Weighted clusters for the spin-1/2 Heisenberg model on the bilayer Cairo pentagonal lattice, J = (1, 1, 1, 1)

Spins 1/2 sit on the infinite bilayer Cairo pentagonal lattice. Its 2D cell has twelve sites (A1 to A4, B1 to B8), and B7(0,−1) is B7 shifted by (0,−1) cells. Each cell's 26 bonds form four symmetry classes:
class 1, J₁ = 1: A1–B1, A1–B2, A1–B3, A1–B7(0,−1), A2–B4, A2–B5(0,1), A2–B6, A2–B8(1,0), A3–B1(1,0), A3–B2, A3–B3(1,1), A3–B7, A4–B4, A4–B5(−1,0), A4–B6(0,−1), A4–B8 (in a layer, making separate nets)
class 2, J₂ = 1: B1–B7, B2–B3(1,0), B4–B5, B6–B8 (in a layer, making dimers)
class 3, J₃ = 1: A1–A4, A2–A3 (rungs, making dimers)
class 4, J₄ = 1: B1–B8, B2–B4, B3–B5(−1,0), B6–B7 (rungs, making dimers)
H = Σ J Sᵢ·Sⱼ counts each bond once, with ħ = 1. Bound the ground-state energy per site, e.

Bounds are rounded outwards (lower ones down, upper ones up). Unless stated otherwise, gaps and percentages come from the printed numbers.

Let c₁, c₂, c₃, c₄ be the means of ⟨S·S⟩ over each class. Then e = (4/3)c₁ + (1/3)c₂ + (1/6)c₃ + (1/3)c₄. Adding angular momenta shows 2c₁ + c₂ + c₄ ≥ −3/2 on a four-arm star (B1, A1, B7, B8, A3(−1,0)) and 4c₁ + c₃ ≥ −7/4 on a five-arm star (A1, A4, B1, B2, B3, B7(0,−1)). Multiplying by 1/3 and 1/6 and summing gives e ≥ −0.7917.

Any state bounds e from above. These repeat a unit along the given cell vectors, perhaps with commuting or disjoint gates on top, so that interval arithmetic can evaluate them on the infinite lattice.
optimized unit | repeated by | e ≤
24 unentangled spins | (1,1) (1,−1) | −0.4440
24 spins with 52 commuting gates exp(−iθSᶻSᶻ), one a bond, in local axes | (1,1) (1,−1) | −0.5816
one 16-site and one 8-site cluster | (1,1) (1,−1) | −0.5762
one 16-site and one 8-site cluster joined by three 4-site and four 3-site gates | (1,1) (1,−1) | −0.6102

For Anderson's cluster bound, spread one cell's total couplings, 16 for c₁, 4 for c₂, 2 for c₃ and 4 for c₄, over the matching terms in a cluster, to make an operator W. Averaged over its symmetry copies, ⟨W⟩ = 12e in the ground state, so e ≥ λ/12 for its lowest eigenvalue λ. The weights can be tuned, and other terms added with weights that cancel over equivalent places, since neither changes that average. These are six of 50 clusters tried with tuned weights, each the best trade-off of bound and simplicity in its size range, except IV, picked as a weaker contrast:
I, a class-1 bond with five of its seven neighbours: A1, B1, A4, B8, B7, B2, A3(−1,0)
II, B1 with its four neighbours and four further sites: B1, B7, B8, A1, A3(−1,0), A4, A2(−1,0), B3, B2(−1,0)
III, a class-1 bond with its seven neighbours and two further sites: A1, B1, A4, B8, B7, B2, B3, A3(−1,0), B7(0,−1), B6, B2(−1,0)
IV, a square with its eight neighbours: B1, B7, B6, B8, A1, A2, A3, A4, A1(0,1), A2(−1,0), A3(−1,0), A4(0,1)
V, a class-1 bond with its seven neighbours and four further sites: A1, B1, A4, B8, B7, B2, B3, A3(−1,0), B7(0,−1), B6, B5(−1,0), B2(−1,0), A3
VI, a square with its eight neighbours and four further sites: B1, B7, B6, B8, A1, A2, A3, A4, A1(0,1), A2(−1,0), A3(−1,0), A4(0,1), B2, B4, B3(0,1), B5(−1,1)

The table has certified lower bounds on e, with the number of free weights in brackets. The gap is from a row's best bound to the best trial state's energy, relative to that energy's magnitude, 0.6102.
cluster | sites | bonds by class | equal weights | tuned weights | added pair terms | added four-site terms | gap | seconds
I | 7 | 4+1+1+1 | −0.9225 | −0.8340 (3) | −0.7588 (8) | −0.7579 (14) | 24% | 0.1
II | 9 | 6+2+2+1 | −0.8124 | −0.7664 (3) | −0.7303 (8) | −0.7226 (19) | 18% | 0.2
III | 11 | 7+3+1+2 | −0.8059 | −0.7425 (9) | −0.6869 (35) | not run | 13% | 1
IV | 12 | 8+2+4+2 | −0.8252 | none free | −0.7500 (2) | −0.7241 (5) | 19% | 0.5
V | 13 | 10+3+1+3 | −0.7939 | −0.7245 (13) | −0.6816 (55) | not run | 12% | 12
VI | 16 | 16+2+4+4 | −0.7501 | −0.7280 (2) | −0.7107 (5) | not run | 16% | 12
On V, tuned weights close 38% of the gap from −0.7939 and added pair terms 23%. The 11 sites of III beat the 12 of IV by 0.0372.

Number the sites of V from 1 to 13. Each row's terms share its weight evenly.
for | terms | equal weight | mean in a ground state of that W | tuned weight
c₁ | 1–2 | 1.6 | −0.188 | 4.5
c₁ | 1–6 | 1.6 | −0.144 | 2.2
c₁ | 1–7 | 1.6 | −0.342 | 2.4
c₁ | 1–9 | 1.6 | −0.376 | 1.6
c₁ | 2–8 | 1.6 | −0.194 | 2.3
c₁ | 3–4 | 1.6 | −0.268 | 0.5
c₁ | 3–11 | 1.6 | −0.437 | 0.1
c₁ | 5–13 | 1.6 | −0.204 | 1
c₁ | 6–13 | 1.6 | −0.662 | 0.6
c₁ | 8–12 | 1.6 | −0.660 | 0.8
c₂ | 2–5 | 4/3 | −0.394 | 2.7
c₂ | 4–10 | 4/3 | −0.425 | 0.3
c₂ | 7–12 | 4/3 | −0.161 | 1
c₃ | 1–3 | 2 | −0.386 | 2
c₄ | 2–4 | 4/3 | −0.433 | 2.8
c₄ | 5–10 | 4/3 | −0.493 | 0.7
c₄ | 7–11 | 4/3 | −0.489 | 0.5
Equal weights let c₁ be −0.662 on 6–13 but −0.144 on the equivalent 1–6. Tuning gives these two terms the weights 0.60 and 2.2, and both means become −0.309 in a mixture of the tuned W's lowest states. For total Sᶻ = 1/2, 3/2, 5/2, 7/2, 9/2, W's lowest levels are −8.6972, −8.6061, −8.1641, −7.0930, −5.7451, and no other sector goes below the least of them. With these rounded weights, interval Cholesky factorization proves W ≥ −8.6972, so e ≥ −0.7248. The table's −0.7245 comes from a separate certificate, with the weights tuned to seven decimals.

That optimum still tells apart operators that the lattice makes equivalent. Added terms equalize the sets (a), (b) and (c) in turn, each the best of up to four tried, using 16 of the 42 further free weights.
set | added terms | mean just before its turn | weight
(a) | S·S on 1–5 | 0.119 | 0.96
(a) | S·S on 1–12 | 0.081 | −0.68
(a) | S·S on 2–13 | 0.082 | −0.65
(a) | S·S on 3–10 | 0.134 | 0.5
(a) | S·S on 5–8 | 0.216 | 1.37
(a) | S·S on 7–8 | −0.012 | −1.5
(b) | S·S on 2–6 | 0.074 | −0.07
(b) | S·S on 2–7 | 0.050 | −0.09
(b) | S·S on 2–12 | 0.031 | −0.58
(b) | S·S on 4–11 | 0.081 | 0.25
(b) | S·S on 5–6 | −0.040 | −0.52
(b) | S·S on 6–9 | 0.210 | 0.71
(b) | S·S on 7–9 | 0.176 | 0.3
(c) | S·S on 1–10 | −0.091 | 0.51
(c) | S·S on 3–5 | −0.160 | 0.02
(c) | S·S on 3–12 | −0.166 | −0.19
(c) | S·S on 4–13 | −0.154 | −0.23
(c) | S·S on 8–10 | −0.175 | −0.04
(c) | S·S on 8–11 | −0.164 | −0.07
The 17 earlier weights are now 5.19, 2.27, 2.49, 2.01, 3.17, 0.61, 0.05, 0.06, 0.12, 0.03, 3.38, 0.56, 0.06, 2, 3.84, 0.02, 0.14. With this rounding, W ≥ −8.2888, so e ≥ −0.6908, a gain of 0.034. With unrounded weights, the three steps bring 64%, 31% and 5% of the gain. The table's −0.6816 comes from a separate certificate, with all 55 free weights tuned to seven decimals.

The best lower bound is the table's entry for V with added pair terms, whose certificate isn't printed. So −0.6816 ≤ e ≤ −0.6102, which is 0.1662 to 0.2376 below the unentangled state's −0.4440. Diagonalizing 12 sites with periods (1,0) (0,1) gives an uncertified −0.6072, which the upper bound rules out for the infinite lattice.
uncertified mean | optimum of cluster V | best trial state | difference × coefficient in e
c₁ | −0.2743 | −0.2174 | 0.0759
c₂ | −0.3412 | −0.3366 | 0.0015
c₃ | −0.3729 | −0.4072 | −0.0057
c₄ | −0.4198 | −0.4210 | −0.0004
The last column adds up to 0.0713, which differs from cluster V's gap of 0.0714 owing to rounding.

Retuning cluster V, without added terms, at other values of J₄ gives these bounds, beside its uncertified means:
J₄ | e ≥ | c₁ | c₂ | c₃ | c₄
0.25 | −0.6386 | −0.31 | −0.46 | −0.35 | −0.22
0.5 | −0.6614 | −0.31 | −0.41 | −0.35 | −0.32
0.75 | −0.6905 | −0.31 | −0.37 | −0.36 | −0.38
1.25 | −0.7621 | −0.30 | −0.29 | −0.38 | −0.47
1.5 | −0.8027 | −0.30 | −0.26 | −0.39 | −0.50
2 | −0.8902 | −0.29 | −0.22 | −0.43 | −0.55
Used as a trial state at another J₄, the original ground state has energy e + ((1/3)c₄)(J₄ − 1), which can't be below that row's bound. Since e ≤ −0.6102, J₄ = 0.25 gives c₄ ≤ (−0.6386 + 0.6102)/(−0.25) ≤ 0.114.